Lower bounds from spin-reflection positivity for an open chain of 9 sites in the Hubbard model

The nine sites have one orbital each, and the eight bonds are 1–2–…–9. The Hamiltonian is H = −t Σ hᵢⱼ + U Σ nᵢ↑nᵢ↓, where hᵢⱼ = Σσ (c†ᵢσ cⱼσ + h.c.) hops along a bond. Here t = 1 and U = 3, so energies are in units of t.

E(M) is the lowest energy of this finite lattice model with nine electrons and Sᶻ = M, that is, with total spin at least M. We certify these energies and the spin gap.

Bounds are rounded outwards (lower ones down, upper ones up), unless marked ≈. Differences and percentages come from the printed numbers, and errors marked < are rounded up.

Sites 1, 3, 5, 7 and 9 form one sublattice, against four in the other, and we start from half the difference, M = 1/2. Exchange particles and holes for the down spins, with a sign on one sublattice. A state becomes a 126×126 matrix W, indexed by the occupations a of five up electrons and b of five down holes. H acts as L(W) = TW + WT + D∘W, where T is the spinless hopping, ∘ multiplies entries, and D(a, b) = 15 − 3a·b. The cross term is minus a Gram matrix.

Replacing a Hermitian W by |W| can't raise that term and changes no other, so some lowest state has W₀ ⪰ 0 (Lieb). If W ≻ 0 and L(W) ⪰ eW, then E(1/2) tr(W₀W) = tr(W₀L(W)) ≥ e tr(W₀W). This matrix form of Barta's bound needs only 126×126 factorizations for 15,876 amplitudes. The one-electron levels are ±1.902, ±1.618, ±1.176, ±0.618 and 0. W = 1 has L(W) = 2T, so the lowest five give e ≈ 2×(−5.314) = −10.628. The best determinant found gives −4.81630 and a converged Lanczos vector −5.69990. Errors below are measured from the latter, as shares of the correlation energy between the two, 0.88360.

The matrix exp(−βT) is a projected spin-density-wave state, and multiplying its entries by exp(−gD), a Gutzwiller factor, keeps it positive. With tr W² = 1 and δ = 10⁻⁷ added to the diagonal, the largest e and the Rayleigh quotient bracket E(1/2) (a dash is below −100):

β | g = 0 | g = 0.05 | g = 0.1 | g = 0.2 | g = 0.3
0.3 | [−7.4, −3.8] | [−7.7, −3.5] | [−8.0, −3.1] | [−8.6, −2.5] | [−9.0, −1.9]
0.5 | [−7.3, −4.82] | [−6.59, −4.6] | [−7.0, −4.3] | [−7.6, −3.7] | [−8.2, −2.9]
0.7 | [−26, −5.06] | [−9.5, −5.13] | [−6.31, −5.04] | [−7.0, −4.5] | [−7.7, −3.7]
1.5 | [–, −4.5] | [−41, −5.09] | [−17, −5.43] | [−6.41, −5.55] | [−6.8, −5.10]
3 | [–, −4.1] | [−60, −4.77] | [−27, −5.21] | [−14.5, −5.55] | [−11.3, −5.29]
10 | [–, −4.0] | [−92, −4.6] | [−51, −5.10] | [−27, −5.47] | [−20, −5.24]

The best lower bound here, at β = 0.7 and g = 0.1, errs by 69%, and the best upper bound, at β = 3 and g = 0.2, by 17%. The latter state's own lower bound is worse than that of W = 1. Lanczos vectors grown from W = 1 needn't be positive, so δ is tuned for their lower bounds.

steps | least eigenvalue of W | δ | E(1/2) ≥ | error | E(1/2) ≤ | error
4 | −0.03 | 0.1 | −6.98 | 145% | −4.884 | 92%
8 | −0.01 | 0.1 | −6.67 | 110% | −5.625 | 8.5%
12 | −0.002 | 0.03 | −7.01 | 148% | −5.6906 | 1.1%
16 | −5×10⁻⁴ | 0.003 | −6.22 | 59% | −5.69956 | 0.038%
24 | 6×10⁻⁶ | 10⁻⁴ | −5.738 | 4.3% | −5.69990 | <0.002%

After 67 Lanczos steps, W's eigenvalues begin 0.825, 0.280, 0.251, 0.193 and 0.178. With δ = 10⁻⁷ it proves −5.69993 ≤ E(1/2) ≤ −5.69990, in 0.07 s. Other sectors go the same way.

M | size of W | free electrons | E(M) ≥ | E(M) ≤ | E(M) − E(M − 1)
1/2 | 126 | −10.628 | −5.7000 | −5.6999 | –
3/2 | 84 | −9.392 | −4.9946 | −4.9945 | [0.7053, 0.7055]
5/2 | 36 | −7.040 | −3.6772 | −3.6771 | [1.3173, 1.3175]
7/2 | 9 | −3.804 | −1.9442 | −1.9441 | [1.7329, 1.7331]
9/2 | 1 | 0.000 | 0.0000 | 0.0000 | [1.9441, 1.9442]

So the ground state is a doublet, and the lowest state of higher spin is 0.7053 to 0.7055 above it, against 1.236 for free electrons.